The transverse-field Ising model on a sawtooth ring of 5 triangles, at Γ = 4

With Pauli matrices on 10 sites, H = C − Γ Σ Xᵢ and C = Σ J ZᵢZⱼ over 15 bonds:
J = 1 on 1–2, 1–3, 1–9, 1–10, 2–3, 3–4, 3–5, 4–5, 5–6, 5–7, 6–7, 7–8, 7–9, 8–9, 9–10
Bound the lowest energy E₀.

Bounds are rounded outwards (lower ones down, upper ones up), and the values g(b) are rounded down before they are summed. Errors come from the printed bounds.

C is least, −5, in 242 configurations, such as {1,4,7} down, which frustrates 2–3, 3–5, 5–6, 8–9, 9–10. So −5 − 10×4 = −45 ≤ E₀ ≤ −40, the energy with every X = 1. Give each site half of its bonds' energy, of size at most ½Σ|J|. Xᵢ anticommutes with that, so E₀ ≥ −5×√(4² + 1²) − 5×√(4² + 2²) ≥ −42.977. That ignores frustration. Sharing out only 0.85C, and bounding the rest by C's minimum, E₀ ≥ −0.15×5 − 5×√(4² + 0.85²) − 5×√(4² + 1.7²) ≥ −42.928.

No off-diagonal element is positive, so E₀ ≥ min Hψ/ψ over configurations, for any ψ > 0 (Barta). Take ψ = r^(C/2) with r = 0.894. If flipping site i raises C by 2bᵢ, then Hψ/ψ = Σ g(bᵢ) with g(b) = −b/2 − 4×0.894ᵇ, which is at least −4.556 at b = 4, −4.197 at 2, −4 at 0, −4.005 at −2, −4.262 at −4. The worst configuration at each value of C:
C | configurations | down spins of the worst | Hψ/ψ
−5 | 242 | {1,4,7} | 2g(4) + g(2) + 7g(0) ≥ −41.309
−1 | 410 | {1,5} | 2g(4) + 5g(0) + 3g(−2) ≥ −41.127
3 | 260 | {1,4} | g(4) + g(2) + 3g(0) + 4g(−2) + g(−4) ≥ −41.035
7 | 100 | {1} | g(4) + 2g(0) + 5g(−2) + 2g(−4) ≥ −41.105
11 | 10 | {2} | g(2) + 6g(−2) + 3g(−4) ≥ −41.013
15 | 2 | {} | 5g(−2) + 5g(−4) ≥ −41.335
So Barta's bound is E₀ ≥ −41.335.

The eigenvector certifies −40.83095 ≤ E₀ ≤ −40.83094. It has mean X ≈ 0.98, and weight ≈ 0.39 on the 242 minima of C. Optimized Barta and Rayleigh bounds, with sizes counted after symmetry, and errors from that upper end relative to the 0.83094 that it gains below −40:
  log ψ ∝ C (1 parameter): −41.311 (58%) and −40.8284 (0.31%)
  a weight per bond (2 parameters): −41.272 (53%) and −40.8284 (0.31%)
  + ZᵢZⱼ at distance 2 (5 parameters): −40.882 (6.1%) and −40.83089 (<0.01%)
  + all ZᵢZⱼ (7 parameters): −40.872 (4.9%) and −40.83092 (<0.01%)
  + any function of each bᵢ (9 parameters): −40.8361 (0.62%) and −40.83094 (<0.01%)
Minimizing ⟨H⟩ subject only to ⟨O†O⟩ ≥ 0 needs no enumeration. It gives −40.843 (1.5%; 23 moments) with O spanned by 1 and single Paulis, −40.843 (1.5%; 45 moments) with bond ZZ too and −40.83097 (<0.01%; 257 moments, 0.3 s) with all bond strings.

The two simple lower bounds at other fields, each retuned, with wC shared out among the sites and the rest bounded by C's minimum:
Γ | w | anticommutation ≥ | r | Barta ≥ | E₀ ≤
0.25 | 0.05 | −7.38 | 0.52 | −6.86 | −6.54
1 | 0.2 | −14.49 | 0.722 | −13.07 | −12.38
3 | 0.65 | −33.45 | 0.8663 | −31.64 | −31.06
10 | 1 | −101.24 | 0.9532 | −100.60 | −100.35